The best order of 6 unequal line charges on a ring

6 classical particles move on a circle of radius 1: 3 of kind A (charge q = 3), 1 of kind B (charge q = 4), 1 of kind C (charge q = 6) and 1 of kind D (charge q = 9). A pair at chord distance r adds −qq′ ln r. Find the order in the ground state, and enclose its energy E₀.

Bounds, including the cost of other orders, are rounded outwards (lower ones down, upper ones up), and the closest rival's energy down and its slack up. Percentages come from the printed bounds.

Clusters first. Each pair is best off diametrically opposite, which gives AA 3 × (−6.2383), AB 3 × (−8.3178), AC 3 × (−12.4766), AD 3 × (−18.715), BC 1 × (−16.6355), BD 1 × (−24.9533), CD 1 × (−37.4299). So E₀ ≥ −216.27. The sum of a triple's three such pair energies has the minimum (certified as below) AAA −14.831 (×1), AAB −18.201 (×3), AAC −25.265 (×3), AAD −36.343 (×3), ABC −30.180 (×3), ABD −42.941 (×3), ACD −56.705 (×3), BCD −64.091 (×1). Each pair lies in 4 triples, and dividing the total by 4 gives E₀ ≥ −176.96. The 15 clusters of 4, divided by 6, give −152.05. The 6 clusters of 5, divided by 4, give −134.31.

In a fixed cyclic order a pair's angle θ stays between 0 and 2π, and with r = 2 sin(θ/2) its energy has a second derivative of at least (1/4)qq′. Under shifts δ with Σqδ = 0, the pairs' Taylor terms ½ × (1/4)qq′(δ − δ′)² add up to (7/2)Σqδ², as Σq = 28. So trial angles with net torques G (per radian) bound their whole order by E ≥ E_trial − Σ (1/14)G²/q. Take AACBAD at 0, 43, 101, 165, 214, 287 degrees. For each later particle, a row gives the distance, the pair energy and the torque on that particle, each calculated from the angles.
A₁ | 0.733, 2.7955, 11.424 | 1.543, −7.81, 7.419 | 1.983, −8.2147, 0.79 | 1.913, −5.8362, −1.376 | 1.19, −4.6887, −18.244
A₂ | 0.97, 0.5553, 16.236 | 1.749, −6.7102, 3.326 | 1.994, −6.2105, 0.354 | 1.696, −14.2649, −8.436
C₃ | 1.06, −1.3948, 19.204 | 1.668, −9.2068, 5.957 | 1.997, −37.3559, −1.415
B₄ | 0.829, 2.2448, 13.166 | 1.749, −20.1305, 9.978
A₅ | 1.19, −4.6887, 18.244
particle | G | slack
A₁ | −0.013 | 4.0×10⁻⁶
A₂ | −0.056 | 7.5×10⁻⁵
C₃ | −0.091 | 9.9×10⁻⁵
B₄ | 0.176 | 0.00055
A₅ | −0.143 | 0.00049
D₆ | 0.127 | 0.00013
The rows' pair energies sum to −23.7541 − 26.6303 − 47.9575 − 17.8857 − 4.6887. The minimum for AACBAD is therefore in [−120.9177, −120.9162].

trial for AACBAD | lower | upper | gap/(Σ_pairs qq′)
equal spacing | −125.4 | −117.9 | 2.4%
equilibrium rounded to 5° | −121.11 | −120.78 | 0.11%
equilibrium rounded to 1° | −120.9177 | −120.9162 | 0.00048%
equilibrium rounded to 0.1° | −120.91690 | −120.91669 | 6.7×10⁻⁵%
Here Σ_pairs qq′ = 312. Measured from the final upper bound, the cluster bounds leave 31%, 18%, 10% and 4.3%.

The closest rival, ABACAD, taken at 0, 48.2, 95.8, 153.8, 213.1, 286.9, has the torques −0.025, 0.027, 0.004, −0.083, 0.03, 0.048, so it can't go below its energy less its slack, −120.9025 − 0.0002 = −120.9027. Certifying all 10 orders (up to rotation and reflection) at their equilibria, in interval arithmetic, took 0.02 s.
rank | order | spacings, each to the nearest degree | E, at least
1 | AACBAD | 43, 58, 64, 49, 73, 73 | −120.91677
2 | ABACAD | 48, 48, 58, 59, 74, 73 | −120.9026
3 | AACABD | 43, 58, 58, 49, 80, 73 | −120.8782
4 | AABCAD | 42, 47, 64, 59, 74, 73 | −120.8760
5 | AABDAC | 42, 48, 79, 74, 59, 58 | −120.8274
6 | AAACBD | 42, 42, 58, 65, 80, 73 | −120.800
7 | AABACD | 42, 47, 47, 59, 92, 73 | −120.662
8 | AABADC | 42, 47, 48, 73, 92, 58 | −120.652
9 | AAABCD | 42, 41, 47, 65, 92, 73 | −120.613
10 | AAABDC | 41, 41, 48, 80, 92, 58 | −120.567
The first equilibrium's energy is at most −120.91676. So −120.91677 ≤ E₀ ≤ −120.91676, and the ground state is AACBAD. Any inequivalent order costs at least 0.014 more, about 0.0045% of Σ_pairs qq′.